12 repelling beads joined by 11 springs into a tree

Classical beads a to l move in three dimensions. Each of the springs ab, bc, bk, bl, cd, de, dg, di, dj, ef, gh has the energy r²/2, and each of the 66 pairs of beads adds 1/r³, r being their distance. Springs can cross. Enclose the lowest energy E₀.

Bounds are rounded outwards (lower ones down, upper ones up), the best c down, and energies in other dimensions up. Unless stated otherwise, gaps come from the printed bounds.

For any w > 0, 1/r³ ≥ m(w) − wr²/2 with m = (5/2)(w/3)^(3/5), and equality at w = 3/r⁵. Giving each pair a weight w leaves Σ m(w) plus a quadratic form in the positions, with the matrix Ω = L − L(w), where L is the springs' graph Laplacian and L(w) that of the weights. So Ω ⪰ 0 proves E₀ ≥ Σ m(w).

Equal weights. The degrees are 1, 4, 2, 5, 2, 1, 2, 1, 1, 1, 1, 1, and det(λ − L) = λ(λ − 1)³(λ² − 3λ + 1)(λ⁶ − 16λ⁵ + 92λ⁴ − 233λ³ + 262λ² − 112λ + 12). Its lowest nonzero root, 0.1576, must cover the eigenvalue 12w of L(w), so w = 0.01313 (rounded down) and E₀ ≥ 6.34.

Paths. There are 11, 19, 15, 15, 6 pairs at graph distances D = 1, 2, 3, 4, 5. Try w = c/D⁵. By Cauchy–Schwarz a pair's r² is at most D times the sum of r² along a shortest path, so it loads each spring there by c/D⁴, shared equally among such paths. The loads, divided by c, are
cd: 1 + 5/16 + 9/81 + 14/256 + 6/625 = 1.4879
de dg: 1 + 5/16 + 6/81 + 5/256 + 3/625 = 1.4109
bc: 1 + 4/16 + 7/81 + 14/256 + 6/625 = 1.4007
di dj: 1 + 4/16 + 3/81 + 3/256 = 1.2988
ab bk bl: 1 + 3/16 + 1/81 + 4/256 + 2/625 = 1.2187
ef gh: 1 + 1/16 + 4/81 + 2/256 + 3/625 = 1.1245
Loads up to 1 keep Ω ⪰ 0, so c ≈ 0.6721. The unrounded c gives m ≈ 1.0189, 0.1274, 0.0377, 0.0159, 0.0082 and E₀ ≥ 14.48. Testing Ω directly allows c = 0.7663, for 15.66.

Free weights. E is convex in the Gram matrix of the beads, so its minimum in 11 dimensions is easy to find, and its unrounded distances give the best w, here rounded down.
pairs | D | r | w | m | r in 3D
ab bk bl | 1 | 1.331 | 0.717 | 1.0592 | 1.33
bc | 1 | 1.392 | 0.573 | 0.9259 | 1.40
cd | 1 | 1.432 | 0.498 | 0.8511 | 1.44
de dg | 1 | 1.400 | 0.557 | 0.9103 | 1.41
di dj | 1 | 1.363 | 0.638 | 0.9876 | 1.37
ef gh | 1 | 1.282 | 0.865 | 1.1854 | 1.28
ac ck cl | 2 | 2.285 | 0.0481 | 0.2094 | 2.29–2.30
ak al kl | 2 | 2.105 | 0.0725 | 0.2678 | 2.09–2.10
bd | 2 | 2.824 | 0.0167 | 0.1110 | 2.84
ce cg | 2 | 2.313 | 0.0452 | 0.2017 | 2.49–2.50
ci cj | 2 | 2.209 | 0.057 | 0.2318 | 2.02
df dh | 2 | 2.681 | 0.0216 | 0.1295 | 2.69
eg | 2 | 2.220 | 0.0556 | 0.2284 | 2.40
ei ej gi gj | 2 | 2.152 | 0.065 | 0.2509 | 1.95–1.96
ij | 2 | 2.109 | 0.0719 | 0.2665 | 2.74
ad dk dl | 3 | 3.579 | 0.0051 | 0.0545 | 3.59–3.60
be bg | 3 | 3.556 | 0.00527 | 0.0556 | 3.78
bi bj | 3 | 3.417 | 0.00644 | 0.0627 | 3.19
cf ch | 3 | 3.461 | 0.00603 | 0.0602 | 3.67–3.68
eh fg | 3 | 3.328 | 0.00735 | 0.0678 | 3.54
fi fj hi hj | 3 | 3.241 | 0.00839 | 0.0734 | 3.00–3.01
ae ag ek el gk gl | 4 | 4.245 | 0.00217 | 0.0326 | 4.13–4.78
ai aj ik il jk jl | 4 | 4.105 | 0.00257 | 0.0361 | 3.50–4.24
bf bh | 4 | 4.549 | 0.00154 | 0.0266 | 4.85–4.86
fh | 4 | 4.247 | 0.00217 | 0.0326 | 4.54
af ah fk fl hk hl | 5 | 5.159 | 0.00082 | 0.0182 | 4.96–5.95
Ω has the diagonal 0.074, 1.233, 0.568, 2.037, 0.328, 0.077, 0.328, 0.077, 0.072, 0.072, 0.074, 0.074, and exact elimination finds only the positive pivots 0.07, 0.146, 0.134, 0.553, 0.201, 0.002, 0.05, 0.0004, 0.0002, 0.0002, 0.0006. So E₀ ≥ 16.84. Weights of 14 digits (0.02 s) give 16.85, and with the best of 150 descents in 3D,
16.85 ≤ E₀ ≤ 16.99.

Relative to the upper bound, the gap is 63% with equal weights, 15% with paths, 7.8% with the best c and 0.82% with free weights. The relaxed optimum spans 6 dimensions (numerically), with Σx² = 37.7, 11.5, 4.46, 2.22, 2.22, 2.22 along its principal axes. The trial has Σx² = 41.7, 15.4, 5.95. Of the gap, from unrounded values, 0.1% is the quadratic form Ω, and the tangents lose 99.9%, led by the rows of ij (40.4%), ei (22.5%) and ci (9.2%). The best energies found in 1D (30.72) and in 2D (17.61) obey the same bound.